13 repelling beads joined by 21 springs

Classical beads a to m move in three dimensions. Each of the springs ab, ai, ak, am, bc, cd, cj, cl, de, dj, dm, ef, fg, fk, fl, gh, gl, gm, hi, ij, ik has the energy r²/2, and each of the 78 pairs of beads adds 1/r, r being their distance. Springs can cross. Enclose the lowest energy E₀.

Bounds are rounded outwards (lower ones down, upper ones up), the best c down, and energies in other dimensions up. Unless stated otherwise, gaps come from the printed bounds.

For any w > 0, 1/r ≥ m(w) − wr²/2 with m = (3/2)w^(1/3), and equality at w = 1/r³. Giving each pair a weight w leaves Σ m(w) plus a quadratic form in the positions, with the matrix Ω = L − L(w), where L is the springs' graph Laplacian and L(w) that of the weights. So Ω ⪰ 0 proves E₀ ≥ Σ m(w).

Equal weights. The degrees are 4, 2, 4, 4, 2, 4, 4, 2, 4, 3, 3, 3, 3, and det(λ − L) = λ(λ² − 8λ + 13)²(λ⁴ − 13λ³ + 57λ² − 97λ + 55)². Its lowest nonzero root, 1.23276, must cover the eigenvalue 13w of L(w), so w = 0.09482 (rounded down) and E₀ ≥ 53.35.

Paths. There are 21, 42, 15 pairs at graph distances D = 1, 2, 3. Try w = c/D³. By Cauchy–Schwarz a pair's r² is at most D times the sum of r² along a shortest path, so it loads each spring there by c/D², shared equally among such paths. The loads, divided by c, are
cl fk ij: 1 + 5/4 + (19/6)/9 = 2.6019
am dm gm: 1 + 5/4 + (5/3)/9 = 2.4352
ab bc de ef gh hi: 1 + 4/4 + (8/3)/9 = 2.2963
ai cd fg: 1 + 4/4 + 1/9 = 2.1111
ak dj gl: 1 + 3/4 + 2/9 = 1.9722
cj fl ik: 1 + 3/4 + (11/6)/9 = 1.9537
Loads up to 1 keep Ω ⪰ 0, so c ≈ 0.3843. The unrounded c gives m ≈ 1.0906, 0.5453, 0.3635 and E₀ ≥ 51.25. Testing Ω directly allows c = 0.5512, for 57.80.

Free weights. E is convex in the Gram matrix of the beads, so its minimum in 12 dimensions is easy to find, and its unrounded distances give the best w, here rounded down.
pairs | D | r | w | m | r in 3D
ab de gh | 1 | 1.426 | 0.344 | 1.0510 | 1.40–1.50
ai cd fg | 1 | 1.244 | 0.519 | 1.2054 | 1.03–1.25
ak dj gl | 1 | 1.290 | 0.466 | 1.1629 | 1.19–1.64
am dm gm | 1 | 1.455 | 0.324 | 1.0302 | 1.23–1.71
bc ef hi | 1 | 1.424 | 0.346 | 1.0531 | 1.34–1.57
cj fl ik | 1 | 1.245 | 0.518 | 1.2047 | 0.98–1.34
cl fk ij | 1 | 1.597 | 0.245 | 0.9386 | 1.56–1.82
ac df gi | 2 | 1.937 | 0.137 | 0.7733 | 1.76–2.24
ad ag dg | 2 | 2.147 | 0.101 | 0.6986 | 2.15–2.34
af cg di | 2 | 2.291 | 0.0831 | 0.6546 | 2.43–2.57
ah bd eg | 2 | 2.244 | 0.0884 | 0.6682 | 1.92–2.49
aj dl gk | 2 | 1.873 | 0.152 | 0.8005 | 1.56–1.75
bi ce fh | 2 | 2.270 | 0.0854 | 0.6606 | 2.27–2.40
bj el hk | 2 | 1.949 | 0.135 | 0.7695 | 1.54–1.82
bk ej hl | 2 | 2.415 | 0.071 | 0.6211 | 2.35–2.87
bl ek hj | 2 | 2.554 | 0.06 | 0.5872 | 2.33–2.99
bm em hm | 2 | 2.169 | 0.098 | 0.6916 | 1.80–2.56
cf ci fi | 2 | 2.217 | 0.0917 | 0.6764 | 2.42–2.53
cm fm im | 2 | 1.857 | 0.156 | 0.8075 | 1.45–1.84
jk jl kl | 2 | 2.243 | 0.0886 | 0.6687 | 1.79–2.51
jm km lm | 2 | 1.924 | 0.14 | 0.7789 | 1.33–1.89
ae bg dh | 3 | 2.923 | 0.04 | 0.5130 | 3.05–3.21
al dk gj | 3 | 2.404 | 0.0719 | 0.6237 | 2.03–2.76
be bh eh | 3 | 3.276 | 0.0284 | 0.4576 | 3.27–3.62
bf ch ei | 3 | 2.951 | 0.0389 | 0.5082 | 3.13–3.38
ck fj il | 3 | 2.421 | 0.0704 | 0.6194 | 2.43–2.84
Ω has the diagonal 1.573, 0.637, 1.618, 1.573, 0.637, 1.618, 1.573, 0.637, 1.618, 0.894, 0.894, 0.894, 0.846, and exact elimination finds only the positive pivots 1.57, 0.363, 0.624, 1.40, 0.328, 0.287, 0.826, 0.02, 0.01, 0.003, 0.003, 0.002. So E₀ ≥ 60.67. Weights of 14 digits (0.02 s) give 60.69, and with the best of 150 descents in 3D,
60.69 ≤ E₀ ≤ 61.68.

Relative to the upper bound, the gap is 14% with equal weights, 17% with paths, 6.3% with the best c and 1.6% with free weights. The relaxed optimum spans 5 dimensions (numerically), with Σx² = 9.60, 9.60, 3.05, 3.05, 2.03 along its principal axes. The trial has Σx² = 12.3, 11.6, 5.12. Of the gap, from unrounded values, 6.6% is the quadratic form Ω, and the tangents lose 93.4%, led by the rows of jm (10.6%), ak (8.3%) and ai (7.8%). The best energies found in 1D (97.11) and in 2D (63.96) obey the same bound.